Weighted clusters for the spin-1 bilinear-biquadratic model on the square-hexagon-dodecagon lattice, J = (0.6, 0.4, 1), b = 1.5

Spins 1 sit on the infinite square-hexagon-dodecagon lattice (4.6.12). Its 2D cell has twelve sites (A1 to A12), and A10(−1,1) is A10 shifted by (−1,1) cells. Each cell's 18 bonds form three symmetry classes:
class 1, J₁ = 0.6: A1–A4, A2–A3, A5–A6, A7–A9, A8–A11, A10–A12 (making dimers)
class 2, J₂ = 0.4: A1–A2, A3–A4, A5–A11, A6–A8, A7–A10, A9–A12 (making dimers)
class 3, J₃ = 1: A1–A5, A2–A10(−1,1), A3–A8(0,1), A4–A9, A6–A7, A11–A12(−1,0) (making dimers)
H = Σ J [Sᵢ·Sⱼ + b (Sᵢ·Sⱼ)²] counts each bond once, with b = 1.5 and ħ = 1. Bound the ground-state energy per site, e.

Bounds are rounded outwards (lower ones down, upper ones up). Unless stated otherwise, gaps and percentages come from the printed numbers.

Let c₁, c₂, c₃ be the means of ⟨S·S⟩ over each class and q₁, q₂, q₃ those of ⟨(S·S)²⟩ over each class. Then e = 0.3 c₁ + 0.2 c₂ + 0.5 c₃ + 0.45 q₁ + 0.3 q₂ + 0.75 q₃. One bond has S·S = −2, −1, 1 at total spin 0, 1, 2, with levels 2.4, 0.3, 1.5 in class 1; 1.6, 0.2, 1 in class 2; 4, 0.5, 2.5 in class 3. Term by term, e ≥ (1/2) × 0.3 + (1/2) × 0.2 + (1/2) × 0.5 = 0.5000.

Any state bounds e from above. These repeat a unit along the given cell vectors, perhaps with commuting or disjoint gates on top, so that interval arithmetic can evaluate them on the infinite lattice.
optimized unit | repeated by | e ≤
twelve unentangled spins | (1,0) (0,1) | 1.5 + 10⁻⁶
two 6-site clusters | (1,0) (0,1) | 0.9892
four 6-site clusters joined by twelve 2-site gates | (1,0) (1,−2) | 0.9892

For Anderson's cluster bound, spread one cell's total couplings, 3.6 for c₁, 2.4 for c₂, 6 for c₃, 5.4 for q₁, 3.6 for q₂ and 9 for q₃, over the matching terms in a cluster, to make an operator W. Averaged over its symmetry copies, ⟨W⟩ = 12e in the ground state, so e ≥ λ/12 for its lowest eigenvalue λ. The weights can be tuned, and other terms added with weights that cancel over equivalent places, since neither changes that average. These are five of 36 clusters tried with tuned weights, each the best trade-off of bound and simplicity in its size range, except IV, picked as a weaker contrast:
I, A1 with its three neighbours and one further site: A1, A4, A5, A2, A9
II, A1 with its three neighbours and two further sites: A1, A4, A5, A2, A9, A10(−1,1)
III, a square with its four neighbours: A1, A2, A3, A4, A5, A9, A8(0,1), A10(−1,1)
IV, a class-2 bond with its four neighbours and two further sites: A1, A2, A3, A4, A5, A10(−1,1), A6, A12(−1,1)
V, a class-1 bond with its four neighbours and four further sites: A1, A4, A2, A3, A5, A9, A6, A7, A8(0,1), A10(−1,1)

The table has certified lower bounds on e, with the number of free weights in brackets. The gap is from a row's best bound to the best trial state's energy, relative to 1.0108, that state's depth below the infinite-temperature energy 2.
cluster | sites | bonds by class | equal weights | tuned weights | added pair terms | added four-site terms | gap | seconds
I | 5 | 1+1+2 | 0.8304 | 0.8314 (2) | 0.8315 (4) | none free | 16% | <0.1
II | 6 | 1+1+3 | 0.8406 | 0.8665 (4) | 0.8879 (10) | none free | 10% | 0.2
III | 8 | 2+2+4 | 0.9115 | none free | none free | none free | 7.7% | <0.1
IV | 8 | 4+2+2 | 0.8083 | 0.8641 (4) | 0.8811 (6) | none free | 11% | 0.8
V | 10 | 4+2+5 | 0.8941 | 0.9236 (8) | 0.9271 (22) | not run | 6.1% | 24
On V, tuned weights close 31% of the gap from 0.8941 and added pair terms 3.7%. The 6 sites of II beat the 8 of IV by 0.0068.

Number the sites of V from 1 to 10. Each row's terms share its weight evenly.
for | terms | equal weight | mean in a ground state of that W | tuned weight
c₁ | 1–2 | 0.9 | −0.401 | 1.8
c₁ | 3–4 | 0.9 | −0.355 | 1.4
c₁ | 5–7, 6–8 | 1.8 | −0.699 | 0.4
c₂ | 1–3, 2–4 | 2.4 | −0.494 | 2.4
c₃ | 1–5, 2–6 | 2.4 | −0.728 | 3.4
c₃ | 3–10, 4–9 | 2.4 | −0.873 | 2.6
c₃ | 7–8 | 1.2 | −0.827 | 0
q₁ | 1–2 | 1.35 | 1.085 | 2.6
q₁ | 3–4 | 1.35 | 1.102 | 2.1
q₁ | 5–7, 6–8 | 2.7 | 1.032 | 0.7
q₂ | 1–3, 2–4 | 3.6 | 1.061 | 3.6
q₃ | 1–5, 2–6 | 3.6 | 1.023 | 5.1
q₃ | 3–10, 4–9 | 3.6 | 1.007 | 3.9
q₃ | 7–8 | 1.8 | 1.012 | 0
Equal weights let c₁ be −0.699 on 5–7 but −0.355 on the equivalent 3–4. Tuning gives these two terms the weights 0.20 and 1.4, and both means become −0.579 in a mixture of the tuned W's lowest states. For total Sᶻ = 0, 1, 2, 3, 4, W's lowest levels are 11.0808, 11.0808, 11.1439, 11.2339, 11.5208, and no other sector goes below the least of them. With these rounded weights, interval Cholesky factorization proves W ≥ 11.0808, so e ≥ 0.9234. The table's 0.9236 comes from a separate certificate, with the weights tuned to seven decimals.

That optimum still tells apart operators that the lattice makes equivalent. Added terms equalize the sets (a), (b) and (c) in turn, each the best of up to four tried, using eight of the 14 further free weights.
set | added terms | mean just before its turn | weight
(a) | S·S on 1–6, 2–5 | −0.241 | 0.124
(a) | S·S on 1–7, 2–8 | −0.154 | 0.433
(a) | S·S on 3–9, 4–10 | −0.271 | −0.528
(a) | S·S on 5–8, 6–7 | −0.263 | −0.029
(b) | (S·S)² on 1–8, 2–7 | 1.486 | −0.264
(b) | (S·S)² on 5–6 | 1.558 | 0.106
(b) | (S·S)² on 9–10 | 1.618 | 0.158
(c) | (S·S)² on 1–6, 2–5 | 1.237 | 0.354
(c) | (S·S)² on 1–7, 2–8 | 1.233 | −0.014
(c) | (S·S)² on 3–9, 4–10 | 1.233 | −0.092
(c) | (S·S)² on 5–8, 6–7 | 1.214 | −0.248
The 14 earlier weights are now 1.933, 1.531, 0.136, 2.4, 3.348, 2.592, 0.06, 2.915, 2.371, 0.114, 3.6, 4.896, 4.091, 0.013. With this rounding, W ≥ 11.1188, so e ≥ 0.9265, a gain of 0.0031. With unrounded weights, the three steps bring 46%, 46% and 8% of the gain. The table's 0.9271 comes from a separate certificate, with all 22 free weights tuned to seven decimals.

The best lower bound is the table's entry for V with added pair terms, whose certificate isn't printed. So 0.9271 ≤ e ≤ 0.9892, which is 0.5108 to 0.5729 below the unentangled state's 1.5. Diagonalizing 12 sites with periods (1,0) (0,1) gives an uncertified 0.9390.
uncertified mean | optimum of cluster V | best trial state | difference × coefficient in e
c₁ | −0.5553 | −0.6911 | −0.0407
c₂ | −0.2808 | 0.0000 | 0.0562
c₃ | −0.8309 | −0.8551 | −0.0121
q₁ | 1.0531 | 1.0380 | −0.0068
q₂ | 1.1116 | 1.3333 | 0.0665
q₃ | 1.0106 | 1.0093 | −0.0010
The last column adds up to 0.0621, which is cluster V's gap.

Reusing cluster III, without added terms, at other values of b gives these bounds, beside some of its uncertified means:
b | e ≥ | q₁ | q₂ | q₃
0 | −1.3407 | 2.23 | 1.99 | 2.81
0.5 | −0.2386 | 1.63 | 1.73 | 1.60
1 | 0.3846 | 1.09 | 1.21 | 1.04
2 | 1.4263 | 1.02 | 1.08 | 1.00
2.5 | 1.9361 | 1.01 | 1.06 | 1.00
3.5 | 2.9488 | 1.01 | 1.03 | 1.00
Used as a trial state at another b, the original ground state has energy e + (0.3 q₁ + 0.2 q₂ + 0.5 q₃)(b − 1.5), which can't be below that row's bound. Since e ≤ 0.9892, b = 1 gives 0.3 q₁ + 0.2 q₂ + 0.5 q₃ ≤ (0.3846 − 0.9892)/(−0.5) ≤ 1.210.